Order of two Bloch levels at Γ in a simple cubic lattice with space group Pm3̄m

A particle in the infinite continuum has H = −∇² + V, with

V = 0.4 C₁ − 0.6 C₂
C₁ = cos x + cos y + cos z
C₂ = cos 2x cos y cos z + cyclic

Lengths are in units of a/2π and energies of (2πħ/a)²/2m, for a cube of side a. Reciprocal vectors G = (h, j, l) have integer entries, and |G|² = h² + j² + l².

At Bloch vector k = (0, 0, 0), sector A is even under (x, y, z) → (x, y, −z) and (−z, y, −x), and odd under (x, −y, z). Sector B is even under (−x, y, z) and (x, y, −z), and odd under (−y, −x, z). Bound their lowest levels, E_A and E_B, and Δ = E_B − E_A. “+ cyclic” adds the two images, under x → y → z → x, of all the terms before it in its sum.

Bounds are rounded outwards (lower ones down, upper ones up). Percentages, and bounds on Δ for this V, come from the printed numbers.

Term by term, V ≥ v = −(0.4×3 + 0.6×3) = −3.

Sector A has symmetrized waves of kinetic energy 1, 2, 3, …, of which 15 are needed.

function | kinetic energy t | mean square
f₁ = sin y | 1 | 1/2
f₂ = cos x sin y + sin y cos z | 2 | 1/2
f₃ = cos x sin y cos z | 3 | 1/8
f₄ = sin 2y | 4 | 1/2
f₅ = cos 2x sin y + sin y cos 2z | 5 | 1/2
f₆ = cos x sin 2y + sin 2y cos z | 5 | 1/2
f₇ = cos 2x sin y cos z + cos x sin y cos 2z | 6 | 1/4
f₈ = cos x sin 2y cos z | 6 | 1/8
f₉ = cos 2x sin 2y + sin 2y cos 2z | 8 | 1/2
f₁₀ = cos 2x sin 2y cos z + cos x sin 2y cos 2z | 9 | 1/4
f₁₁ = cos x sin 3y + sin 3y cos z | 10 | 1/2
f₁₂ = cos x sin 3y cos z | 11 | 1/8
f₁₃ = cos 2x sin 2y cos 2z | 12 | 1/8
f₁₄ = cos 3x sin 2y cos z + cos x sin 2y cos 3z | 14 | 1/4
f₁₅ = cos 2x sin 3y cos z + cos x sin 3y cos 2z | 14 | 1/4

C₁f₁ = f₂ + (1/2) f₄
C₂f₁ = −(1/2) f₃ + (1/2) f₁₀ + (1/2) f₁₂
Vf₁ = 0.4 f₂ + 0.3 f₃ + 0.2 f₄ − 0.3 f₁₀ − 0.3 f₁₂
C₁f₂ = f₁ + 2 f₃ + (1/2) f₅ + (1/2) f₆
C₂f₂ = −(1/4) f₂ − (1/4) f₇ + (1/2) f₈ + (1/4) f₉ + (1/4) f₁₁ + (1/2) f₁₃ + (1/4) f₁₄ + (1/4) f₁₅
Vf₂ = 0.4 f₁ + 0.15 f₂ + 0.8 f₃ + 0.2 f₅ + 0.2 f₆ + 0.15 f₇ − 0.3 f₈ − 0.15 f₉ − 0.15 f₁₁ − 0.3 f₁₃ − 0.15 f₁₄ − 0.15 f₁₅

So f₁ has energy θ = 1, and squared couplings (after normalization) w₂ = 0.4² = 0.16, w₃ = 0.3²/4 = 0.0225, w₄ = 0.2² = 0.04, w₁₀ = 0.3²/2 = 0.045 and w₁₂ = 0.3²/4 = 0.0225. Orthogonal to f₁ and f₂, H ≥ t + v ≥ 3 − 3 = 0. So E = −0.08 is a lower bound if the Schur complement of H − E on f₁ and f₂ is nonnegative. Each other function lowers that by at most the product of its couplings over t + v − E, which leaves 1/2 × [[a, b], [b, c]], with
a = 1.08 − 0.0225/0.08 − 0.04/1.08 − 0.045/6.08 − 0.0225/8.08 ≥ 0.751
c = 2.23 − 0.16/0.08 − 0.08/2.08 − 0.03375/3.08 − 0.0225/5.08 − 0.0225/7.08 − 0.0225/9.08 − 0.0225/11.08 ≥ 0.168
|b| = |0.4 − 0.06/0.08| ≤ 0.35
As a > 0 and ac ≥ b², E_A ≥ −0.08. From above, f₁ + u f₂ has energy (1 + 0.8 u + 2.15 u²)/(1 + u²), and u = −0.31 gives E_A ≤ 0.88.

Sector B starts at t = 1, 2, 4, …, of which 13 are needed.

function | t | mean square
g₁ = cos x − cos y | 1 | 1
g₂ = cos x cos z − cos y cos z | 2 | 1/2
g₃ = cos 2x − cos 2y | 4 | 1
g₄ = cos 2x cos z − cos 2y cos z | 5 | 1/2
g₅ = cos x cos 2z − cos y cos 2z | 5 | 1/2
g₆ = cos 2x cos y cos z − cos x cos 2y cos z | 6 | 1/4
g₇ = cos 2x cos 2z − cos 2y cos 2z | 8 | 1/2
g₈ = cos 2x cos y cos 2z − cos x cos 2y cos 2z | 9 | 1/4
g₉ = cos 3x cos y − cos x cos 3y | 10 | 1/2
g₁₀ = cos x cos 3z − cos y cos 3z | 10 | 1/2
g₁₁ = cos 3x cos y cos z − cos x cos 3y cos z | 11 | 1/4
g₁₂ = cos 3x cos y cos 2z − cos x cos 3y cos 2z | 14 | 1/4
g₁₃ = cos 2x cos y cos 3z − cos x cos 2y cos 3z | 14 | 1/4

C₁g₁ = g₂ + (1/2) g₃
C₂g₁ = −(1/2) g₄ − (1/2) g₅ + (1/2) g₈ + (1/2) g₁₁
Vg₁ = 0.4 g₂ + 0.2 g₃ + 0.3 g₄ + 0.3 g₅ − 0.3 g₈ − 0.3 g₁₁
C₁g₂ = (1/2) g₁ + (1/2) g₄ + (1/2) g₅
C₂g₂ = −(1/4) g₂ − (1/4) g₃ + (1/4) g₆ − (1/4) g₇ + (1/4) g₉ − (1/4) g₁₀ + (1/4) g₁₂ + (1/4) g₁₃
Vg₂ = 0.2 g₁ + 0.15 g₂ + 0.15 g₃ + 0.2 g₄ + 0.2 g₅ − 0.15 g₆ + 0.15 g₇ − 0.15 g₉ + 0.15 g₁₀ − 0.15 g₁₂ − 0.15 g₁₃

Here θ = 1, and w₂ = 0.4²/2 = 0.08, w₃ = 0.2² = 0.04, w₄ = 0.3²/2 = 0.045, w₅ = 0.3²/2 = 0.045, w₈ = 0.3²/4 = 0.0225 and w₁₁ = 0.3²/4 = 0.0225. Keeping g₁ and g₂, with E = 0.75 below 4 − 3:
a = 0.25 − 0.04/0.25 − 0.09/1.25 − 0.0225/5.25 − 0.0225/7.25 ≥ 0.01
c = 0.7 − 0.0225/0.25 − 0.04/1.25 − 0.005625/2.25 − 0.01125/4.25 − 0.0225/6.25 − 0.01125/10.25 ≥ 0.568
|b| = |0.2 − 0.03/0.25 − 0.06/1.25| ≤ 0.032
As a > 0 and ac ≥ b², E_B ≥ 0.75. From above, g₁ + u g₂ has energy (1 + 0.4 u + 1.075 u²)/(1 + 0.5 u²), and u = −0.33 gives E_B ≤ 0.94.

So far −0.13 ≤ Δ ≤ 1.02, which leaves the order open. Now let P project on a sector's n functions of least kinetic energy, listed above or not. Ritz's upper bound ignores the rest. Schur's lower bound keeps the couplings to them, but lowers V to −3 among them. Aronszajn's lowers W = V + 3 ≥ 0 to WP(PWP)⁻¹PW, and also bounds the second level, which Temple's inequality needs.

sector | n | Ritz (upper) | Schur | Aronszajn | Temple | (upper − best lower)/splitting | time
A | 1 | 1.00 | −1.08 | −1.03 | no bound | 3419% | 4 ms
A | 3 | 0.88 | 0.72 | 0.72 | 0.43 | 269% | 4 ms
A | 8 | 0.860 | 0.846 | 0.846 | 0.794 | 24% | 4 ms
A | 19 | 0.85079 | 0.85027 | 0.85028 | 0.84624 | 0.86% | 6 ms
A | 44 | 0.8503823 | 0.8503796 | 0.8503797 | 0.8503303 | 0.0044% | 9 ms
A | 98 | 0.85037994 | 0.85037992 | 0.85037992 | 0.85037988 | 3.4×10⁻⁵% | 21 ms
B | 1 | 1.00 | −1.05 | −1.02 | no bound | 3402% | 6 ms
B | 3 | 0.928 | 0.871 | 0.874 | 0.816 | 91% | 6 ms
B | 7 | 0.9152 | 0.9069 | 0.9069 | 0.8755 | 14% | 6 ms
B | 17 | 0.90993 | 0.90971 | 0.90971 | 0.90806 | 0.37% | 6 ms
B | 40 | 0.90976120 | 0.90976038 | 0.90976038 | 0.90974477 | 0.0014% | 9 ms

Hence 0.05938044 ≤ Δ ≤ 0.05938128, and A is lower. Among all the levels at this k (uncertified), E_A is shared by bands 3 to 5 and E_B is shared by bands 6 and 7.

First-order perturbation theory gives Δ = 0, missing the splitting. Second order gives 1 − 0.16/1 − 0.0225/2 − 0.04/3 − 0.045/8 − 0.0225/10 ≈ 0.8075 for A, which is provably too low, by about 72% of |Δ|. For B it gives 1 − 0.08/1 − 0.04/3 − 0.09/4 − 0.0225/8 − 0.0225/10 ≈ 0.8791, which is provably too low, by about 52% of |Δ|.

By Hellmann–Feynman, ⟨C⟩ is a level's slope in that term's amplitude. Every term has mean 0 in f₁ and g₁. The means in the converged states are uncertified, and the last column is proved.

term | mean in state A | in state B | Δ without the term
C₁ | −0.65 | −0.31 | [−0.00774, −0.00773]
C₂ | 0.01 | 0.05 | [0.0750, 0.0751]

Removing C₁ reverses the order.